Gap of a frustration-free condensate with 6 modes

N bosons with annihilators a, b, c, d, e, f have the Hamiltonian H/N, where H = B₁†B₁ + 2B₂†B₂ + 3B₃†B₃ + 2B₄†B₄ + 3B₅†B₅ + B₆†B₆ and
B₁ = ac − b²
B₂ = ae − bd
B₃ = af − 2d²
B₄ = be − cd
B₅ = bf − 2de
B₆ = cf − 2e²
Bound the least nonzero level Δ as N → ∞.

All bounds are rounded outwards (lower ones down, upper ones up). The percentage width comes from the printed bounds.

H is a sum of positive terms hᵢⱼ, one for each pair of particles. On monomials in the creation operators it acts by differentiation, and is an integer matrix. It conserves n(b) + 2n(c) + n(e) and n(b) + 2n(c) − n(d) − 2n(f). Two particles: H = [[1,−2], [−1,2]] on ac,b²; H = [[2,−2], [−2,2]] on ae,bd; H = [[3,−12], [−6,24]] on af,d²; H = [[2,−2], [−2,2]] on be,cd; H = [[3,−6], [−6,12]] on bf,de; H = [[1,−4], [−2,8]] on cf,e²; and H = 0 on any other pair. So a pair term has norm 27.

Upper bounds. A condensate φ on which every B vanishes has zero energy. Move one boson to an eigenvector of the weighted sum of ∇B∇Bᵀ/|φ|². That state is an eigenstate of H/N up to an error of order 1/√N, so each nonzero eigenvalue x is at least Δ. A search for condensates with low x gave these examples. By amplitudes a:b:c:d:e:f,
1:0:0:0:0:0 has [[0,0,0,0,0,0], [0,0,0,0,0,0], [0,0,1,0,0,0], [0,0,0,0,0,0], [0,0,0,0,2,0], [0,0,0,0,0,3]], x³(x − 1)(x − 2)(x − 3) = 0, so Δ ≤ 1.
0:0:1:0:0:0 has [[1,0,0,0,0,0], [0,0,0,0,0,0], [0,0,0,0,0,0], [0,0,0,2,0,0], [0,0,0,0,0,0], [0,0,0,0,0,1]], x³(x − 1)²(x − 2) = 0, so Δ ≤ 1.
0:0:0:0:0:1 has [[3,0,0,0,0,0], [0,3,0,0,0,0], [0,0,1,0,0,0], [0,0,0,0,0,0], [0,0,0,0,0,0], [0,0,0,0,0,0]], x³(x − 1)(x − 3)² = 0, so Δ ≤ 1.
1:6:36:0:0:0 has [[1296,−432,36,0,0,0], [−432,144,−12,0,0,0], [36,−12,1,0,0,0], [0,0,0,2664,−444,0], [0,0,0,−444,74,0], [0,0,0,0,0,1407]]/1333, x³(1333x − 1407)(1333x − 1441)(1333x − 2738) = 0, so Δ ≤ 1.056.
1:0:0:4:0:32 has [[3072,0,0,−1536,0,96], [0,3104,0,0,−776,0], [0,0,1057,0,0,0], [−1536,0,0,768,0,−48], [0,−776,0,0,194,0], [96,0,0,−48,0,3]]/1041, x³(1041x − 1057)(1041x − 3298)(347x − 1281) = 0, so Δ ≤ 1.016.
0:0:18:0:3:1 has [[345,0,0,0,0,0], [0,21,0,−126,0,0], [0,0,1,0,−12,18], [0,−126,0,756,0,0], [0,0,−12,0,144,−216], [0,0,18,0,−216,324]]/334, x³(334x − 345)(334x − 469)(334x − 777) = 0, so Δ ≤ 345/334.

Lower bounds. H² sums products of pair terms that coincide (≥ 0), share one particle (T) or are disjoint (R ≥ 0). If T + tR ≥ κH for n particles and some fixed t, averaging over the n-subsets of N particles gives T + tR(n − 3)/(N − 3) ≥ κH(N − 2)/(n − 2). For large N the left side is at most H², so Δ ≥ κ/(n − 2). For n = 3, κ is the least generalized eigenvalue away from the zero mode. On the classes of connected states on which H acts, leaving out repeated spectra:
a²c,ab²: H = [[2,−2], [−2,2]], T = [[2,−2], [−2,2]], κ = 1
a²e,abd: H = [[4,−2], [−4,2]], T = [[8,−4], [−8,4]], κ = 2
a²f,ad²: H = [[6,−12], [−12,24]], T = [[18,−36], [−36,72]], κ = 3
abc,b³: H = [[1,−6], [−1,6]], T = [[4,−24], [−4,24]], κ = 4
abe,acd,b²d: H = [[4,−2,−4], [−2,3,−2], [−2,−1,6]], T = [[12,−2,−20], [−2,4,−4], [−10,−2,24]], 2κ² − 11κ + 11 = 0, κ = (11 − √33)/4
abf,ade,bd²: H = [[6,−6,−12], [−6,14,−4], [−6,−2,28]], T = [[18,−6,−60], [−6,52,−80], [−30,−40,200]], 4κ² − 41κ + 75 = 0, κ = (41 − √481)/8
acf,ae²,b²f,bde,cd²: H = [[5,−4,−2,0,−12], [−2,12,0,−2,0], [−1,0,8,−6,0], [0,−4,−12,16,−4], [−6,0,0,−2,28]], T = [[14,−32,−20,44,−72], [−16,72,28,−48,32], [−10,28,42,−54,36], [44,−96,−108,148,−160], [−36,32,36,−80,200]], 127κ⁴ − 2497κ³ + 11550κ² − 6196κ − 24648 = 0, κ = −1.108
adf,d³: H = [[3,−36], [−6,72]], T = [[144,−1728], [−288,3456]], κ = 48
aef,bdf,d²e: H = [[5,−2,−12], [−2,5,−12], [−6,−6,48]], T = [[12,60,−288], [60,48,−432], [−144,−216,1440]], 7κ² − 180κ − 1008 = 0, κ = (90 − 6√421)/7
bcf,be²,cde: H = [[4,−4,−6], [−2,12,−2], [−6,−4,14]], T = [[6,−4,−10], [−2,72,−32], [−10,−64,52]], 5κ² − 43κ + 53 = 0, κ = (43 − √789)/10
bef,cdf,de²: H = [[5,−2,−12], [−2,3,−4], [−6,−2,32]], T = [[48,16,−256], [16,4,−80], [−128,−40,672]], 11κ² − 228κ − 64 = 0, κ = −0.2770
cef,e³: H = [[1,−12], [−2,24]], T = [[16,−192], [−32,384]], κ = 16
That proves nothing.
For n = 4, t = 1, κ is the least generalized eigenvalue away from the zero mode. On the worst classes of connected states on which H acts, leaving out repeated spectra:
acef,ae³,b²ef,bcdf,bde²,cd²e: H = [[7,−12,−2,−2,0,−12], [−2,30,0,0,−2,0], [−1,0,12,−2,−12,0], [−2,0,−4,8,−4,−12], [0,−6,−12,−2,38,−4], [−6,0,0,−6,−4,52]], T + R = [[50,−336,−24,54,104,−360], [−56,696,28,8,−128,32], [−12,84,186,−6,−412,84], [54,48,−12,86,−52,−500], [52,−384,−412,−26,1168,−320], [−180,96,84,−250,−320,1840]], κ = −2.018
acf²,ae²f,b²f²,bdef,cd²f,d²e²: H = [[9,−4,−2,0,−12,0], [−4,15,0,−2,0,−12], [−1,0,14,−6,0,0], [0,−4,−24,19,−4,−24], [−12,0,0,−2,29,−4], [0,−6,0,−6,−2,80]], T + R = [[60,−60,−40,44,−132,96], [−60,152,56,12,80,−768], [−20,28,156,−108,36,144], [88,24,−432,424,−128,−1952], [−132,80,72,−64,328,−352], [48,−384,144,−488,−176,5184]], κ = −1.602
aef²,bdf²,d²ef: H = [[8,−2,−12], [−2,8,−12], [−12,−12,48]], T + R = [[42,120,−324], [120,114,−468], [−324,−468,1584]], 5κ² − 144κ − 801 = 0, κ = (72 − 3√1021)/5
That proves nothing.

Lower bounds on Δ as n grows. Knabe's version uses only the n-particle gap ε and the pair term's norm, and the other columns are κ/(n − 2):
n | largest matrix | gap ε of H ≥ | Knabe (ε − 27)/(n − 2) | t = 0 | t = 1 | t = 100 | seconds
3 | 5 | 3.967 | none | fails (≈ −4.7) | fails (≈ −4.7) | fails (≈ −4.7) | 0.05
4 | 6 | 5 | none | fails (≈ −2.4) | fails (≈ −2.4) | fails (≈ −2.4) | 0.07
5 | 9 | 6 | none | fails (≈ −1.1) | fails (≈ −1.1) | fails (≈ −1.1) | 0.1
7 | 18 | 8 | none | fails (≈ −0.40) | fails (≈ −0.043) | 0.177 | 0.4
10 | 40 | 11 | none | 0.197 | 0.441 | 0.601 | 2

So 0.601 ≤ Δ ≤ 1, a width of 40% of the upper bound. A worst state (uncertified) at n = 10, t = 100 has mean composition 4:5:6:7:3:75%, against 0:0:0:0:0:100% for the nearest tied best condensate above.